An infinite zigzag chain of Cl, with a cell of 6.9 bohr and model ions

The chain runs along x with period a = 6.9 bohr, and each cell holds Cl at (0, 1.1, 0), (1/2, −1.1, 0), given as (x/a, y, z) with y and z in bohr. The atoms are clamped model ions, with Z = 7, r_c = 0.74 for Cl. They repel as point charges, and attract an electron by −Z[erf(2r/r_c + 2) + erf(2r/r_c − 2)]/2r. Electrons, N = 14 per cell, move in all of three-dimensional space with kinetic energy p²/2 and repulsion 1/r (atomic units). Bound the ground-state energy per cell, e, in the limit of long periodic supercells.

Bounds are rounded outwards (lower ones down, upper ones up). Gaps and percentages come from the printed numbers.

From below. Replace the repulsion by erf(r/s)/r with s = 1.3, which is smaller and has a positive Fourier transform. Its energy then lies above its tangent at any reference charge (Onsager). Neutralize each ion by Gaussian clouds ∝ exp(−r²/w²), with the charges 7 (w = 1.6). The electrons become independent, and a cloud of charge q adds q erf(r/√(w² + s²))/r to its ion's potential, which makes it short-ranged:

r | 0.4 | 0.8 | 2 | 4
Cl | 2.1 | −1.5 | −0.60 | −0.011

The constants per cell are −N/(s√π) = −6.076 for the electrons' self-energy, −21.187 for the clouds', and 0.640 from the leftover repulsions Σqq′ erfc(d/√(w² + w′² + s²))/d between sites at distance d. They come from these pairs, at unrounded d:

pair | d | number per cell | energy
Cl–Cl | 4.092 | 2 | 0.637
Cl–Cl | 6.900 | 2 | 0.003
others | – | – | 9×10⁻⁸

Neumann walls can only lower the levels, so cut space at a centred tube of cross-section 11 × 9. Outside it the potential exceeds −0.0063, so nothing there lies below the Fermi level, −0.0543. Each screened ion's potential is negative from the walls on, so adding its mirror images lowers the potential inside and makes it periodic. Those bands are certified with 3394 cosine and plane waves, where a Schur complement for the others costs 0.0093, and on 14 k-points, where concavity in k costs 0.0074. With both allowances they sum to at least −5.792, and the occupied ones, with all but the farthest waves' part of that complement, are:

band | parity | near k = 0 | sampled range | electrons | energy
1 | even in z | −0.913 | −0.913 to −0.848 | 2 | −1.775
2 | even in z | −0.725 | −0.828 to −0.725 | 2 | −1.540
3 | even in z | −0.407 | −0.407 to −0.352 | 2 | −0.774
4 | even in z | −0.237 | −0.333 to −0.237 | 2 | −0.556
5 | odd in z | −0.288 | −0.288 to −0.228 | 2 | −0.529
6 | even in z | −0.216 | −0.216 to −0.053 | 1.71 | −0.263
7 | odd in z | −0.135 | −0.211 to −0.135 | 2 | −0.332
8 | even in z | −0.048 | −0.054 to −0.045 | 0.29 | −0.015
The energies total −5.784. Concavity, the farthest waves and rounding take off another 0.008.

From above. Take Bloch orbitals that vanish on the walls (2929 waves, periodic parts frozen around each of 5 k-points). Confining the electric field to the tube can only raise its energy (Thomson), which bounds the electrostatics by an Ewald sum over mirror images, whose cores only repel. The freezing damps exchange at separation r by no more than a factor 1 − (r/19)², and what lies beyond is negative and dropped.

trial state | kinetic | ions and Hartree ≤ | exchange ≤ | e ≤ | time
unpolarized | 9.840 | −32.491 | −4.939 | −27.59 | 6 s

The lower bound depends on the clouds as follows, each with its own s. The sums list the three constants in the order above, and gaps are relative to the trial state's exchange energy.

clouds | s | constants + bands | e ≥ | gap to −27.59, over 4.939 | time
points (w = 0) | 2.1 | −3.761 − 26.329 + 0.140 − 6.379 | −36.33 | 177% | 8 s
7 (w = 1.6) | 1.3 | −6.076 − 21.187 + 0.640 − 5.792 | −32.42 | 98% | 8 s

At fixed clouds, s trades two losses, measured here in the best trial state: the dropped repulsion erfc(r/s)/r, mirror images included, and the energy of the density's fluctuations about its mean.

s | dropped repulsion | fluctuations | constants + bands | e ≥
0.59 | 0.451 | 8.84 | −13.388 − 23.645 + 0.320 − 1.573 | −38.29
0.91 | 1.08 | 4.53 | −8.680 − 22.671 + 0.424 − 2.789 | −33.72
1.3 | 2.21 | 2.44 | −6.076 − 21.187 + 0.640 − 5.792 | −32.42
1.6 | 3.30 | 1.65 | −4.937 − 19.951 + 0.887 − 8.882 | −32.89
2 | 4.95 | 1.06 | −3.949 − 18.309 + 1.343 − 13.400 | −34.32

The walls can also be moved in. The spreads are the electrons' uncertified rms y and z.

tube | potential outside ≥ | e ≥ (Neumann) | spread | e ≤ (Dirichlet) | spread
7 × 5 | −0.49 | −35.00 | some at the floor | −25.94 | 1.42, 0.954
9 × 7 | −0.066 | −32.56 | 1.60, 1.18 | −27.39 | 1.53, 1.10
11 × 9 | −0.0063 | −32.42 | 1.57, 1.17 | −27.59 | 1.58, 1.16

So −32.42 ≤ e ≤ −27.59, a gap of 0.345 per electron. Per cell it is 98% of the trial exchange energy and 18% of the upper bound's size. Narrowing the tube to 7 × 5 costs 2.58 below and 1.65 above, and there the proved floor outside, which is not sharp, limits the Fermi level. At s = 1.3 the two losses make up 45.8% and 50.5% of the gap, and the band sum's allowances 0.3%, which leaves 3.4% for the rest.